Free energy of the spin-½ XYZ model on the dual bow-tie lattice with two types of bond at T = 10

The infinite dual bow-tie lattice has sites A, B and C in each cell (x,y). With a bare letter meaning cell 0, the bonds of type 1 are the translates of A–B, A–B(1,0) and A–C(0,−1); those of type 2 are the translates of B–C and B–C(−1,0). Each site has Pauli matrices X, Y, Z, and H is the sum of XᵢXⱼ − 2 YᵢYⱼ + 4 ZᵢZⱼ over bonds of type 1 and −(1/2) XᵢXⱼ + YᵢYⱼ − 2 ZᵢZⱼ over bonds of type 2. Bound f = −T ln tr e^(−H/T) per site.

Bounds are rounded outwards (lower ones down, upper ones up). Gaps and their scale Δ come from the printed numbers, and Δ is rounded up.

Cover the lattice with copies of a tile of N sites. The product of their Gibbs states gives Nf ≤ −T ln tr e^(−H_tile/T) + ⟨cut bonds⟩ (Gibbs–Bogoliubov).

The tile 1 = C(0,−1), 2 = A, 3 = B has these levels.
even number of ↓: on ↑↑↑, ↑↓↓, ↓↑↓, ↓↓↑, [8, 3, 0, 3; 3, 0, −1, 0; 0, −1, −8, −1; 3, 0, −1, 0] gives −8.279, −1.570, 0, 9.849
odd number of ↓: on ↑↑↓, ↑↓↑, ↓↑↑, ↓↓↓, [0, −1, 0, 3; −1, −8, −1, 0; 0, −1, 0, 3; 3, 0, 3, 8] gives −8.279, −1.570, 0, 9.849
With them unrounded, the trace is 2e^(0.8279) + 2e^(0.157) + 2 + 2e^(−0.985) ≈ 9.664, and the cut bonds average zero, so f ≤ −7.5613.

These are the bounds from the tiles found to keep the most squared coupling, with times that leave out that search.
N | bonds kept | f ≤ | time
3 | 2 of 5 | −7.5613 | <0.01 s
6 | 5 of 10 | −7.7123 | <0.01 s
9 | 8 of 15 | −7.7627 | 0.05 s

Now order the sites by y, then x, then letter. Give each a shield, a few earlier sites, and let h be its bonds to earlier sites. By strong subadditivity, f is at least the mean over sites of ⟨h⟩ − T[S(site and shield) − S(shield)]. Each term alone is at least −T ln λmax(R), where R is e^(−h/T) traced over the site.
A has the earlier neighbour C(0,−1), and R = 2.200. Its shield then grows by A(−1,0), C(−1,0), C(1,−1), C(2,−1).
B has the earlier neighbours A, C(−1,0), A(−1,0), and R has eigenvalues 2.055 (×2), 2.214 (×2), 2.459 (×2), 3.190 (×2). Its shield then grows by C(1,−1), C(2,−1).
C has the earlier neighbour B, and R = 2.055. Its shield then grows by A, C(1,−1), C(−1,0), C(2,−1).
So −(10/3) ln(2.200 × 3.190 × 2.055) gives f ≥ −8.90. The Markov entropy decomposition instead minimizes that mean over density matrices that agree wherever their images under H's symmetries overlap, with shields grown to k sites. Its gap to the best tiling's f ≤ −7.7627 is given relative to Δ = 1.15, the most that the best lower bound lets f lie below −T ln 2.
k | unknown averages | f ≥ | gap/Δ | time
1 | 39 | −8.5617 | 69% | 0.2 s
2 | 42 | −8.2839 | 45% | 0.1 s
3 | 90 | −8.2088 | 39% | 0.1 s
4 | 309 | −8.0865 | 28% | 0.4 s
5 | 1311 | −8.0756 | 27% | 6 s

These are some uncertified averages in the density matrices that attain those bounds.
average | k = 1 | k = 2 | k = 5
⟨XX⟩ on A, B | 0.006 | −0.009 | −0.021
⟨YY⟩ on A, B | 0.088 | 0.130 | 0.149
⟨ZZ⟩ on A, B | −0.636 | −0.487 | −0.376
⟨XX⟩ on A, C(0,−1) | −0.025 | −0.008 | −0.024
⟨YY⟩ on A, C(0,−1) | 0.161 | 0.080 | 0.156
⟨ZZ⟩ on A, C(0,−1) | −0.363 | −0.462 | −0.370
⟨XX⟩ on B, C | 0.066 | 0.060 | 0.063
⟨YY⟩ on B, C | −0.114 | −0.112 | −0.101
⟨ZZ⟩ on B, C | 0.377 | 0.325 | 0.229

For comparison, the high-temperature series −T ln 2 − (49/4)T⁻¹ + (22/3)T⁻² + (5131/96)T⁻³ is no bound. It is set beside the bounds on f here.
T | k = 3 ≥ | tiles ≤ | series
40 | −28.034 | −27.954 | −28.027
20 | −14.487 | −14.306 | −14.450
10 | −8.209 | −7.762 | −8.030
5 | −5.924 | −4.903 | −5.195
5/2 | −5.499 | −3.928 | −2.039